12 repelling beads joined by 15 springs into two beads bridged by strands of 1, 2, 2, 5 and 5 springs

Classical beads a to l move in a plane. Each of the springs ab, ah, bc, cd, ce, cf, cl, de, df, dg, di, gh, ij, jk, kl has the energy r²/2, and each of the 66 pairs of beads adds −ln r, r being their distance. Springs can cross. Enclose the lowest energy E₀.

Bounds are rounded outwards (lower ones down, upper ones up), the best c down, and energies in other dimensions up. Unless stated otherwise, gaps come from the printed bounds.

For any w > 0, −ln r ≥ m(w) − wr²/2 with m = (1 + ln w)/2, and equality at w = 1/r². Giving each pair a weight w leaves Σ m(w) plus a quadratic form in the positions, with the matrix Ω = L − L(w), where L is the springs' graph Laplacian and L(w) that of the weights. So Ω ⪰ 0 proves E₀ ≥ Σ m(w).

Equal weights. The degrees are 2, 2, 5, 5, 2, 2, 2, 2, 2, 2, 2, 2, and det(λ − L) = λ(λ − 2)(λ² − 3λ + 1)(λ² − 5λ + 5)(λ³ − 9λ² + 21λ − 12)(λ³ − 11λ² + 33λ − 24). Its lowest nonzero root, 0.382, must cover the eigenvalue 12w of L(w), so w = 0.03183 (rounded down) and E₀ ≥ −80.77.

Paths. There are 15, 23, 20, 6, 2 pairs at graph distances D = 1, 2, 3, 4, 5. Try w = c/D². By Cauchy–Schwarz a pair's r² is at most D times the sum of r² along a shortest path, so it loads each spring there by c/D, shared equally among such paths. The loads, divided by c, are
bc cl dg di: 1 + 5/2 + (13/2)/3 + 3/4 + 1/5 = 6.6167
cd: 1 + 4/2 + 5/3 + 2/4 + (2/3)/5 = 5.3
ab gh ij kl: 1 + 2/2 + (9/2)/3 + 2/4 + 1/5 = 4.2
ce cf de df: 1 + (5/2)/2 + 2/3 = 2.9167
ah jk: 1 + 2/2 + (3/2)/3 + 1/4 + (2/3)/5 = 2.8833
Loads up to 1 keep Ω ⪰ 0, so c ≈ 0.1511. The unrounded c gives m ≈ −0.4448, −1.1379, −1.5434, −1.8311, −2.0542 and E₀ ≥ −78.81. Testing Ω directly allows c = 0.2214, for −66.21.

Free weights. E is convex in the Gram matrix of the beads, so its minimum in 11 dimensions is easy to find, and its unrounded distances give the best w, here rounded down.
pairs | D | r | w | m | r in 2D
ab gh ij kl | 1 | 2.042 | 0.239 | −0.2156 | 2.06
ah jk | 1 | 1.584 | 0.398 | 0.0393 | 1.63
bc cl dg di | 1 | 2.929 | 0.116 | −0.5771 | 2.96
cd | 1 | 1.588 | 0.396 | 0.0368 | 1.78
ce cf de df | 1 | 1.365 | 0.536 | 0.1882 | 1.17
ac ck dh dj | 2 | 4.766 | 0.044 | −1.0618 | 4.80
ag bh ik jl | 2 | 2.981 | 0.112 | −0.5946 | 3.07
bd cg ci dl | 2 | 3.647 | 0.0751 | −0.7945 | 3.79
be bf eg ei el fg fi fl | 2 | 3.406 | 0.0862 | −0.7255 | 2.65–3.96
bl gi | 2 | 5.685 | 0.0309 | −1.2385 | 5.76
ef | 2 | 2.183 | 0.209 | −0.2827 | 1.50
ad ch cj dk | 3 | 5.023 | 0.0396 | −1.1145 | 5.09
ae af eh ej ek fh fj fk | 3 | 4.967 | 0.0405 | −1.1032 | 4.12–5.61
al bk gj hi | 3 | 7.636 | 0.0171 | −1.5343 | 7.71
bg il | 3 | 2.975 | 0.113 | −0.5902 | 3.16
bi gl | 3 | 6.416 | 0.0242 | −1.3607 | 6.57
ai bj gk hl | 4 | 7.938 | 0.0158 | −1.5739 | 8.04
ak hj | 4 | 9.522 | 0.011 | −1.7549 | 9.59
aj hk | 5 | 9.653 | 0.0107 | −1.7688 | 9.73
Ω has the diagonal 1.032, 1.085, 2.983, 2.983, 0.212, 0.212, 1.085, 1.032, 1.085, 1.032, 1.032, 1.085, and exact elimination finds only the positive pivots 1.03, 0.523, 1.59, 2.84, 0.02, 0.006, 0.526, 0.003, 0.238, 0.01, 0.01. So E₀ ≥ −57.34. Weights of 14 digits (0.01 s) give −57.28, and with the best of 150 descents in 2D,
−57.28 ≤ E₀ ≤ −56.52.

Relative to the spring energy, which the virial theorem fixes at 33, the gap is 73% with equal weights, 68% with paths, 29% with the best c and 2.3% with free weights. The relaxed optimum spans 4 dimensions (numerically), with Σx² = 123, 12.6, 2.38, 0.270 along its principal axes. The trial has Σx² = 126, 14.2. Of the gap, from unrounded values, 1.5% is the quadratic form Ω, and the tangents lose 98.5%, led by the rows of be (42.1%), ae (24.8%) and ef (14.7%). The best energies found in 1D (−50.00) and in 3D (−57.27) obey the same bound.